Barta's bound for the Heisenberg model on an 11-site fragment of the honeycomb lattice

For 11 spins 1/2, H = Σ Sᵢ·Sⱼ over 10 bonds: 1–2, 2–3, 3–5, 4–5, 4–8, 5–9, 6–10, 7–8, 9–10, 9–11. Bound the lowest energy E with total Sᶻ = 1/2, and the step from E to the lowest energy with Sᶻ = 3/2.

Bounds are rounded outwards (lower ones down, upper ones up) unless marked “about”. Errors and the step's range come from the printed bounds.

Rotating the sublattice {2,5,8,10,11} by π about z (Marshall) makes every exchange element −1/2, so E ≥ min Hψ/ψ for any ψ > 0 on the 462 configurations with 5 spins down. By Lieb–Mattis the ground state has spin (6 − 5)/2 = 1/2, so E is its energy. If a counts antiparallel bonds, ψ = 1 has Hψ/ψ = 2.5 − a. As a is at most 10 and averages 10×2×5×6/(11×10) = 60/11, −7.5 ≤ E ≤ −2.954.

Take ψ = tᵃ with t = 1.4. Exchanging an antiparallel bond's spins adds −½t^(the change in a) to the diagonal energy. The worst configuration at each a:
a | configurations | down spins of the worst | Hψ/ψ
10 | 1 | {2,5,8,10,11} | −2.5 − ½(3t⁻¹ + 3t⁻² + 3t⁻³ + t⁻⁴) ≥ −5.014
9 | 9 | {2,5,6,8,9} | −2 − ½(1 + 6t⁻¹ + 2t⁻²) ≥ −5.154
8 | 30 | {2,5,8,9,10} | −1.5 − ½(t² + t + 4t⁻¹ + 2t⁻²) ≥ −5.119
7 | 74 | {2,3,8,10,11} | −1 − ½(t³ + t + 2 + 3t⁻¹) ≥ −5.144
6 | 112 | {2,3,6,8,11} | −0.5 − ½(t³ + t² + 2t + 1 + t⁻¹) ≥ −5.110
5 | 113 | {1,4,5,9,10} | −½(t³ + 2t² + 2t) ≥ −4.732
4 | 74 | {1,4,5,9,11} | 0.5 − ½(2t³ + t² + t) ≥ −3.924
3 | 40 | {1,2,9,10,11} | 1 − ½(t⁴ + t² + t) ≥ −2.601
2 | 9 | {1…5} | 1.5 − ½(t⁴ + t²) ≥ −1.401
So E ≥ −5.154. Raising t worsens the row a = 7, and lowering it a = 9. Numerically, those values of a hold 21% and 26% of the true state's weight.

For comparison, H is the sum of the stars of 1, 2 and 3 bonds around {2,5,8,10,11}, with the minima −(1 + 2)/4, −(2 + 2)/4 and −(3 + 2)/4, so E ≥ −0.75 − 3×1 − 1.25 = −5.

The eigenvector certifies −4.55914 ≤ E ≤ −4.55913. Barta's and Rayleigh's bounds, each optimized, with parameters counted after symmetry and errors relative to that upper end:
  tᵃ (1 parameter): −5.149 (13%) and −4.230 (7.2%)
  a factor per bond and site (14 parameters): −4.748 (4.1%) and −4.453 (2.3%)
  + pairs at distance 2 (22 parameters): −4.674 (2.5%) and −4.527 (0.70%)
  + all pairs (33 parameters): −4.631 (1.6%) and −4.5569 (0.049%)
Rayleigh's best t is about 1.729, and at its unrounded value Barta's bound is about −7.6.

With 4 spins down, such functions give [−4.071, −4.0008]. So by them alone the step lies between −4.071 + 4.5569 = 0.4859 and −4.0008 + 4.631 = 0.6302. That sector's eigenvector certifies [−4.00372, −4.00371], and the two eigenvectors narrow the difference to [0.55541, 0.55543].